The anatomy of a DQG certificate for CSb, (5e, 5o)

The bond length is set to 1.89 Å. H is the Coulomb Hamiltonian of 5 electrons in the 5 natural orbitals of a ²A₁ CASSCF/def2-SVP (core potential on Sb) solution, with 12 inner orbitals (7 a₁, 1 a₂, 2 b₁, 2 b₂) kept full. This finite model is defined by its integrals in double precision, and its lower bounds say nothing about the continuum.

Orbitals (C2v labels; main atomic weights):
1 (b₁), 2 (b₂): π; Sb 5p 52%, C 2p 47%
3 (a₁): σ on C; C 2p 69%, C 2s 24%
4 (b₁), 5 (b₂): π*; C 2p 52%, Sb 5p 48%

The determinant Φ with occupations |22100⟩ and unpaired spins up lies at −276.8936 hartree. E is H's lowest doublet eigenvalue, in millihartree (mEh) from there, and −E will be called the correlation energy. Which spin and symmetry blocks of the D, Q and G conditions carry the lower bound, and which squares hold its slack?

Energy bounds are rounded outwards (lower ones down, upper ones up). The gaps and percentages that follow come from the printed numbers, except the channels' shares in Φ and Ψ, which are rounded to add up to 100%.

⟨H⟩ is linear in the one- and two-electron density matrices (the moments), so its minimum under conditions that every state obeys is a lower bound, here certified in interval arithmetic. The minimizing moments are called the optimum. With annihilators a, occupations n = a†a and their total N, ⟨B†B⟩ ≥ 0 for any linear combination B of monomials aa (D), a†a† (Q) or a†a (G). For aaa (T1) or a†aa (T2), the three-electron terms cancel in ⟨B†B + BB†⟩ ≥ 0. T2′ is ⟨B†B + CC†⟩ ≥ 0, where C is of type a†aa and B adds single annihilators to it. The moments are averaged over the doublet (Φ's and Ψ's below, too), and obey the sum rules ⟨S²⟩ = 3/4 and ⟨X(N − 5)⟩ = 0 for X = 1 or a†a. So the 5 electrons form 4 singlet and 6 triplet pairs, as do the 5 holes. The singlet operators are P(p,q) = (a_p↑a_q↓ + a_q↑a_p↓)/√2, P(p,p) = a_p↑a_p↓ and C(p,q) = (a†_p↑a_q↑ + a†_p↓a_q↓)/√2, and the triplets are represented by R(p,q) = a_p↑a_q↑ and M(p,q) = a†_p↑a_q↓. Each condition thus splits into a singlet and a triplet channel, which are matrices with a row for each operator.

Full CI (19 ²A₁ functions) gives a state Ψ with the leading weights |22100⟩ 0.768, |02120⟩ 0.047, |20102⟩ 0.047, |11111⟩ 0.040, |12110⟩ 0.040, |21101⟩ 0.040 and occupations 1.794, 1.794, 1.000, 0.206, 0.206. Ψ proves E ≤ −102.04 and is numerically exact, so a lower bound's gap to that is its own slack. DQG gives E ≥ −115.74 in 0.03 s, a gap of 13.70 mEh, or 13% of the correlation energy.

The multipliers found write H − L = Σ w B†B, with L the bound and w ≥ 0 in mEh, up to the sum rules and the spin average. So in Φ the squares add up to −L = 115.74 mEh. These are the largest, with the leading terms of each normalized B (all such details are uncertified).
block | terms of B that annihilate Φ | its other terms | w | ⟨B†B⟩ in Φ | product
G singlet A₁ | 0.62 C(1,4) − 0.62 C(2,5) + … | 0.29 C(4,1) − 0.29 C(5,2) − 0.26 C(3,3) + 0.07 C(1,1) + 0.07 C(2,2) | 504 | 0.16 | 80.6
G triplet A₁ | 0.64 M(1,4) − 0.64 M(2,5) + 0.12 M(4,4) + … | −0.21 M(4,1) + 0.21 M(5,2) + 0.18 M(3,3) | 92.9 | 0.10 | 9.29
D singlet A₁ | 0.56 P(4,4) + 0.56 P(5,5) + 0.53 P(3,3) + … | 0.19 P(1,1) + 0.19 P(2,2) | 72.2 | 0.070 | 5.05
Q singlet A₁ | 0.66 P†(1,1) + 0.66 P†(2,2) + … | 0.22 P†(4,4) + 0.22 P†(5,5) | 41.0 | 0.096 | 3.94
That is 85% of the sum.

In Ψ they add up to the gap, and the bound would be exact if every B annihilated Ψ. These are the largest there.
block | terms of B that annihilate Φ | its other terms | w | ⟨B†B⟩ in Ψ | product
G singlet A₁ | 0.62 C(1,4) − 0.62 C(2,5) + … | 0.29 C(4,1) − 0.29 C(5,2) − 0.26 C(3,3) + 0.07 C(1,1) + 0.07 C(2,2) | 504 | 0.0064 | 3.23
D triplet A₁ | 0.71 R(1,4) − 0.71 R(2,5) | none above 0.01 | 115 | 0.018 | 2.07
D singlet B₁ | 0.95 P(3,4) | −0.33 P(1,3) | 58.3 | 0.017 | 0.991
D singlet B₂ | 0.95 P(3,5) | 0.33 P(2,3) | 58.3 | 0.017 | 0.991
That is 53% of the sum.

Each channel's share of those two sums, over all its squares before rounding, and the bound without it:
channel | rows | in Φ | in Ψ | E ≥ without it | factor on the gap
D singlet | 15 | 10% | 16% | −118.20 | ×1.18
D triplet | 10 | < 1% | 15% | −116.13 | ×1.03
Q singlet | 15 | 6% | 8% | −122.4 | ×1.49
Q triplet | 10 | < 1% | 2% | −115.75 | ×1.00
G singlet | 25 | 75% | 43% | −364 | ×19.1
G triplet | 25 | 9% | 16% | −118.99 | ×1.24

Without the G singlet, the optimum violates G, for example on orbitals 1, 2 [π] and 4, 5 [π*]. Take B₁ = a†₅↑a₂↑, B₂ = a†₅↓a₂↓ and B₃ = a†₁↑a₄↑.
rounded mean of | Ψ | optimum
B₁†B₁ = n₂↑(1−n₅↑) = n₂↑ − n₂↑n₅↑ | 0.876 | 0.749
B₂†B₂ = n₂↓(1−n₅↓) = n₂↓ − n₂↓n₅↓ | 0.876 | 0.749
B₃†B₃ = (1−n₁↑)n₄↑ = n₄↑ − n₁↑n₄↑ | 0.081 | 0.251
B₁†B₂ = a†₂↑a₅↑a†₅↓a₂↓ = −a†₂↑a†₅↓a₅↑a₂↓ | 0.000 | 0.001
B₁†B₃ = a†₂↑a₅↑a†₁↑a₄↑ = a†₁↑a†₂↑a₅↑a₄↑ | 0.028 | 0.450
B₂†B₃ = a†₂↓a₅↓a†₁↑a₄↑ = a†₁↑a†₂↓a₅↓a₄↑ | 0.113 | 0.433
For B = B₁ + B₂ − 2B₃, the last column gives ⟨B†B⟩ = 0.749 + 0.749 + 4×0.251 + 2×0.001 − 4×0.450 − 4×0.433 = −1.028, against 1.512 in Ψ.

Without the Q singlet, the optimum violates Q, for example on orbital 3 [σ on C]. For B = a†₃↑a†₃↓, B†B = (1−n₃↑)(1−n₃↓) = 1 − n₃↑ − n₃↓ + n₃↑n₃↓ has the rounded mean 0.000 in Ψ, but −0.072 in that optimum.

Without the G triplet, the optimum violates G, for example on orbitals 4, 5 [π*]. Take B₁ = a†₅↑a₅↓ and B₂ = a†₄↑a₄↓.
rounded mean of | Ψ | optimum
B₁†B₁ = (1−n₅↑)n₅↓ = n₅↓ − n₅↑n₅↓ | 0.042 | 0.013
B₂†B₂ = (1−n₄↑)n₄↓ = n₄↓ − n₄↑n₄↓ | 0.042 | 0.013
B₁†B₂ = a†₅↓a₅↑a†₄↑a₄↓ = a†₄↑a†₅↓a₅↑a₄↓ | −0.018 | −0.027
In the last column the cross term's size exceeds the Cauchy–Schwarz limit √(0.013×0.013) = 0.013. For B = B₁ + B₂, ⟨B†B⟩ = 0.013 + 0.013 − 2×0.027 = −0.028, against 0.048 in Ψ.

Without the D singlet, the optimum violates D, for example on orbitals 1 [π], 3 [σ on C] and 4 [π*]. Take B₁ = a₁↓a₁↑, B₂ = a₄↓a₄↑ and B₃ = a₃↓a₃↑.
rounded mean of | Ψ | optimum
B₁†B₁ = n₁↑n₁↓ | 0.855 | 0.853
B₂†B₂ = n₄↑n₄↓ | 0.061 | 0.083
B₃†B₃ = n₃↑n₃↓ | 0.000 | 0.055
B₁†B₂ = a†₁↑a†₁↓a₄↓a₄↑ | −0.223 | −0.262
B₁†B₃ = a†₁↑a†₁↓a₃↓a₃↑ | 0.000 | 0.021
B₂†B₃ = a†₄↑a†₄↓a₃↓a₃↑ | 0.000 | −0.052
For B = B₁ + 3B₂ + 2B₃, the last column gives ⟨B†B⟩ = 0.853 + 9×0.083 + 4×0.055 − 6×0.262 + 4×0.021 − 12×0.052 = −0.292, against 0.066 in Ψ.

Dropping a single symmetry block of G gives these lower bounds, and factors on the gap.
symmetry | rows | singlet | triplet
A₁ | 9 | −363 (×19.0) | −118.99 (×1.24)
A₂ | 8 | −119.40 (×1.27) | −115.97 (×1.02)
B₁ | 4 | −115.76 (×1.00) | −115.74 (×1.00)
B₂ | 4 | −115.76 (×1.00) | −115.74 (×1.00)

Adding three-index channels to DQG, one at a time:
added | rows | E ≥ | gap closed | seconds
T1 doublet | 40 | −106.35 | 69% | 0.04
T1 quartet | 10 | −115.63 | 0.8% | 0.04
T2′ doublet | 130 | −104.11 | 85% | 0.1
T2′ quartet | 50 | −110.38 | 39% | 0.05
all four | 230 | −104.11 | 85% | 0.1